Is there a complete gap above band 2 of a simple cubic lattice with space group Pn3̄m?

An atom in the infinite continuum has H = −∇² + V with

V = [cos(x + y) − cos(x − y) + cyclic] − 2.5 (sin 2x sin 2y cos z + cyclic).

Lengths are in units of a/2π and energies of (2πħ/a)²/2m, for a cube of side a. Reciprocal vectors G = (h, j, l) have integer entries, and |G|² = h² + j² + l². Bound Δ = min E₃(k) − max E₂(k), over the whole Brillouin zone of the primitive cell. “+ cyclic” adds the two images, under x → y → z → x, of all the terms before it in its sum.

Bounds are rounded outwards (lower ones down, upper ones up), and squared distances are rounded up. Percentages and bounds on Δ come from the printed numbers, unless marked “before rounding” or “by slope”.

Term by term V ≥ −(1×6 + 2.5×3) = −13.5, and subdividing the cell proves V ≥ v = −8.31.

Symmetry and time reversal leave 1/48 of the zone, a tetrahedron with corners Γ = (0, 0, 0), X = (1/2, 0, 0), M = (1/2, 1/2, 0) and R = (1/2, 1/2, 1/2), where |k|² ≤ 3/4. Plane waves up to a cutoff give upper bounds. On the rest H(k) ≥ d(G) = (|G| − |k|max)² − 8.31. If every d exceeds −0.7, subtracting Σ V|G⟩⟨G|V/(d + 0.7) over them (Schur) gives a lower matrix, whose levels below −0.7 are lower bounds at every k. Where a coarse search puts the edges, the two matrices give:

G² up to | waves | least d | E₂ at R | E₃ at (1/4, 1/4, 0)
3 | 27 | (√4 − 0.866)² − 8.31 ≈ −7.0 | ≤ −1.39, no lower bound | ≤ 0.56, no lower bound
6 | 81 | (√8 − 0.866)² − 8.31 ≈ −4.5 | ≤ −2.09, no lower bound | ≤ −0.33, no lower bound
10 | 147 | (√11 − 0.866)² − 8.31 ≈ −2.3 | ≤ −2.29, no lower bound | ≤ −0.66, no lower bound
16 | 257 | (√17 − 0.866)² − 8.31 ≈ 2.3 | [−2.66, −2.43] | [−1.15, −0.84]
22 | 461 | (√24 − 0.866)² − 8.31 ≈ 8.0 | [−2.547, −2.520] | [−0.938, −0.891]

With 461 waves, the symmetry points and corners show that Δ ≤ −0.9 + 2.54 = 1.64:

k | levels for V = 0 | lower bands, roughly | E₂ | E₃
Γ | 0, 1 (×6) | −2.6 | [−2.54, −2.51] | [−0.93, −0.88]
X | 1/4 (×2), 5/4 (×8) | −2.5 | [−2.56, −2.53] | [−0.92, −0.86]
M | 1/2 (×4) | −2.5 | [−2.56, −2.53] | [−0.96, −0.90]
R | 3/4 (×8) | −2.5 | [−2.55, −2.52] | [−0.94, −0.88]

In between, use that H(k) − |k|² is affine in k. Cut the domain into eight cells and freeze the two lowest states of each centre. Their top Ritz value is at least E₂ and convex in k, so the corners prove E₂ ≤ −2.46:

corners (worst 6 cells) | top Ritz value there
(1/4, 1/4, 0), X, (1/2, 1/4, 0), (1/4, 1/4, 1/4) | −2.50, −2.47, −2.51, −2.46
(1/4, 1/4, 1/4), (1/2, 1/4, 1/4), (1/2, 1/2, 1/4), R | −2.47, −2.50, −2.50, −2.46
(1/4, 1/4, 1/4), X, (1/2, 1/4, 0), (1/2, 1/4, 1/4) | −2.46, −2.47, −2.51, −2.50
Γ, (1/4, 0, 0), (1/4, 1/4, 0), (1/4, 1/4, 1/4) | −2.46, −2.49, −2.50, −2.47
(1/4, 0, 0), X, (1/4, 1/4, 0), (1/4, 1/4, 1/4) | −2.49, −2.47, −2.50, −2.47
(1/4, 1/4, 0), (1/2, 1/4, 0), M, (1/4, 1/4, 1/4) | −2.50, −2.50, −2.47, −2.47

For E₃, cut the domain afresh, and in each cell add to the lower matrix a large multiple of the projector on the centre's two lowest states. That has rank two, so the least eigenvalue μ is still at most E₃. For any point c, μ − |k − c|² is concave in k, so its least value at the corners bounds the whole cell. With rounded entries this gives E₃ ≥ −1.04:

corners (worst 6 cells) | μ there | c | squared distance to c | least difference
(1/4, 1/4, 0), (1/2, 1/4, 0), M, (1/4, 1/4, 1/4) | −0.95, −0.96, −0.99, −0.98 | (0.38, 0.38, 0.12) | 0.05, 0.05, 0.05, 0.06 | −1.04
(1/4, 1/4, 1/4), (1/2, 1/4, 0), M, (1/2, 1/4, 1/4) | −0.98, −0.95, −0.98, −0.95 | (0.38, 0.38, 0.12) | 0.06, 0.05, 0.05, 0.05 | −1.04
(1/4, 1/4, 1/4), (1/2, 1/4, 1/4), M, (1/2, 1/2, 1/4) | −0.97, −0.95, −0.97, −0.96 | (0.38, 0.38, 0.12) | 0.06, 0.05, 0.05, 0.05 | −1.03
(1/4, 1/4, 0), X, (1/2, 1/4, 0), (1/4, 1/4, 1/4) | −0.96, −0.95, −0.95, −0.98 | (0.36, 0.15, 0.15) | 0.05, 0.07, 0.06, 0.04 | −1.02
(1/4, 1/4, 1/4), (1/2, 1/4, 1/4), (1/2, 1/2, 1/4), R | −0.95, −0.96, −0.96, −0.98 | (0.4, 0.4, 0.4) | 0.07, 0.06, 0.05, 0.03 | −1.02
(1/4, 1/4, 1/4), X, (1/2, 1/4, 0), (1/2, 1/4, 1/4) | −0.98, −0.96, −0.95, −0.95 | (0.36, 0.14, 0.14) | 0.04, 0.06, 0.06, 0.05 | −1.02

Conversely, E₂ ≥ −2.539 at Γ and E₃ ≤ −0.903 at M, so Δ ≤ 1.636. The slack is the distance to that, as a share of its size. Now bisect the worst cell repeatedly, each half keeping its parent's bound if that is better. Here the corner values and distances aren't rounded. For comparison, the last column uses only that √(E + 8.31) has slope at most 1 in k, with at least as many cells.

cells | max E₂ ≤ | min E₃ ≥ | Δ ≥ | slack | time | Δ ≥, by slope
1 + 1 | −2.29 | −1.28 | 1.01 | 38% | 0.2 s | −3.20
8 + 8 | −2.46 | −1.03 | 1.43 | 13% | 1.5 s | −0.82
40 + 40 | −2.503 | −0.966 | 1.537 | 6.1% | 7.6 s | 0.11

So 1.537 ≤ Δ ≤ 1.636, and the gap is complete. Before rounding, the cutoff's uncertainty in the two levels behind the upper bound makes up 73% of this interval. The cells that could still hold the edges are too spread out to locate them.

The same proof at other depths gives:

V scaled by | max E₂ | min E₃ | Δ
0.25 | [0.37, 0.38] | [0.55, 0.56] | [0.17, 0.19]
0.5 | [−0.48, −0.46] | [0.39, 0.42] | [0.85, 0.90]
0.75 | [−1.46, −1.44] | [−0.11, −0.08] | [1.33, 1.38]
1 | [−2.539, −2.503] | [−0.966, −0.903] | [1.537, 1.636]